Bosons with pair hopping on the square–octagon lattice at filling 1/2

Each site of the infinite square–octagon lattice (the 4.8.8 tiling, whose squares are joined by link bonds) holds any number of bosons, n = b†b. A site has 2 square bonds and 1 link bond.
H = −Σ_square K_ij − ½ Σ_link K_ij + Σ u_i, with K_ij = b_i†b_j + b_i†²b_j² + h.c. and u = 6n(n − 1).
Bound e, the lowest energy per site at mean density ⟨n⟩ = 1/2.

Bounds and percentage ranges are rounded outwards (lower ends down, upper ends up). Gaps and other percentages come from the printed numbers.

Anderson's bound writes H as a sum of overlapping cluster Hamiltonians h, each at least its lowest level. A chemical potential handles the density: replacing u by v = u + 0.2n shifts e by 0.1. Each h conserves N = Σ n, so small N can be diagonalized (levels at or near the minimum are rounded down, to certified floors). For the tail of large N, h is bounded by a sum of one-site floors, since K_ij ≤ κ_i + κ_j with κ = n².
A square bond has h = −K₁₂ + 0.4(v₁ + v₂). On |1, 1⟩, |2, 0⟩ (symmetrized) it is [0.16, −2; −2, 2.96]. For N = 0…2 the lowest levels are 0, −0.9201, −0.881. For whole n the floor is 1.4n² − 2.32n ≥ 2n − 3.04 on each end, so h ≥ 2N − 6.08, which is at least −0.08 from N = 3 on.
A link bond has 1/2 times the h of a square bond.
So e ≥ −0.1 − 0.9201 + 1/2 × (−0.4601) ≥ −1.251.

For the star of bonds around a site, let h be 0.54u + 0.63n at the centre, plus the mean of 0.38u + 0.57n − K over its 2 square neighbours, plus 0.08u + 0.16n − 0.25K for its link neighbour. For N = 0…5 the lowest levels are 0, −0.323, −0.3439, −0.175, 0.348, 1.317. For whole n the floor is 1.99n² − 2.61n ≥ n − 1.62 on the centre, 0.64n² − 0.855n ≥ n − 1.215 on each of 2 tips and 0.23n² − 0.32n ≥ n − 1.89 on one tip, so h ≥ N − 5.94, which is at least 0.06 from N = 6 on. The stars add up to H with u replaced by u + 1.36n, so e ≥ −0.68 − 0.3439 ≥ −1.024.

Trial states bound e from above. The best Gutzwiller product of one-site states that was found has probabilities P(0), P(1), … ≈ 0.523, 0.456, 0.020, 0.001, <0.001, … with |⟨b⟩| = 0.63. From its unrounded amplitudes, on-site energy 0.281 and hopping −1.1 give e ≤ −0.819. Products of clusters of 2 sites, holding 1/2 of the square bonds, give −0.844. Those of 4 sites, holding all the square bonds, give −0.890.

In the table, a cluster's bonds first have equal weights within a class, each with its share of its ends. Then each u, n and bond gets its own weight. The chemical potential is optimized for every entry. Sectors up to the listed N (lower for a row's smaller clusters) are certified one by one, on symmetric states, which hold the lowest level by Perron–Frobenius. A double star is a bond and every bond that touches it. 'With all neighbours' adds every adjacent site, and all bonds among them. A ball of radius 2 has the sites within two steps of one, and their bonds. Gaps from the reweighted bounds to −0.890 are relative to T = 1.10, the size of the hopping energy in the cluster product.
clusters | sites | N ≤ | states in the largest sector | e ≥ (equal) | e ≥ (reweighted) | gap | seconds
bonds | 2, 2 | 24 | 13 | −1.251 | −1.251 | 33% | 0.3
stars | 4 | 6 | 50 | −1.025 | −1.024 | 12% | 0.2
4-rings + link bonds | 4, 2 | 6 | 16 | −1.079 | −1.062 | 16% | 0.1
double stars | 6, 6 | 9 | 1001 | −0.985 | −0.972 | 7.5% | 1
bonds with all neighbours | 6, 6 | 9 | 1001 | −0.979 | −0.968 | 7.1% | 1
4-rings with all neighbours | 8 | 14 | 15534 | −0.948 | −0.948 | 5.3% | 7
balls of radius 2 | 9 | 16 | 227007 | −0.954 | −0.942 | 4.7% | 330

Once averaged over the lattice's symmetries, a state has the same ⟨n⟩, ⟨u⟩ and ⟨K⟩ throughout each class, and reweighting exploits that. The optimum of the equally weighted balls of radius 2 has these uncertified averages:
part | averages | its best share of the class's u or K
α: 1 site of degree 3 | ⟨n⟩ = 0.48, ⟨u⟩ = 0.191 | 0.28
β: 2 sites of degree 3 | ⟨n⟩ = 0.50, ⟨u⟩ = 0.204 | 0.38
γ: 1 site of degree 3 | ⟨n⟩ = 0.51, ⟨u⟩ = 0.210 | 0.13
δ: 1 site of degree 2 | ⟨n⟩ = 0.50, ⟨u⟩ = 0.207 | 0.12
ε: 2 sites of degree 1 | ⟨n⟩ = 0.47, ⟨u⟩ = 0.167 | 0.03
ζ: 2 sites of degree 1 | ⟨n⟩ = 0.53, ⟨u⟩ = 0.201 | 0.06
2 square bonds α–β | ⟨K⟩ = 0.91 | 0.54
1 link bond α–γ | ⟨K⟩ = 0.71 | 0.60
2 square bonds β–δ | ⟨K⟩ = 0.94 | 0.30
2 link bonds β–ε | ⟨K⟩ = 0.87 | 0.40
2 square bonds γ–ζ | ⟨K⟩ = 1.00 | 0.16
After reweighting, ⟨u⟩ = 0.206 on sites, ⟨K⟩ = 0.94 on square bonds and ⟨K⟩ = 0.83 on link bonds. Leaving the weights of n, of u or of the bonds unoptimized gives −0.946, −0.948 or −0.953. With all weights free, also making equivalent sites agree on every P(n) up to n = 4 is inconclusive, as that search ended with a weaker bound. At the reweighted optimum (−0.942) the 9-site cluster has N = 4 and 5 with weights 0.50 and 0.50, and P(n) ≈ 0.517, 0.467, 0.016, <0.001, … on a site of degree 3, against 0.517, 0.466, 0.017, <0.001, … in the cluster product. Thus −0.942 ≤ e ≤ −0.890, and the Gutzwiller bound is too high by 6.4% to 12% of T.

With the hopping scaled by s, using reweighted bonds with all neighbours:
s | e ≥ | Gutzwiller e ≤ | its largest |⟨b⟩|
1/4 | −0.208 | −0.165 | 0.53
1/2 | −0.436 | −0.351 | 0.56
3/4 | −0.689 | −0.566 | 0.60
5/4 | −1.276 | −1.118 | 0.66
As e is concave in s, the true hopping energy at s = 1 is at least (−1.276 + 0.89)/0.25 = −1.544 and at most (−0.89 + 0.208)/0.75 < −0.909.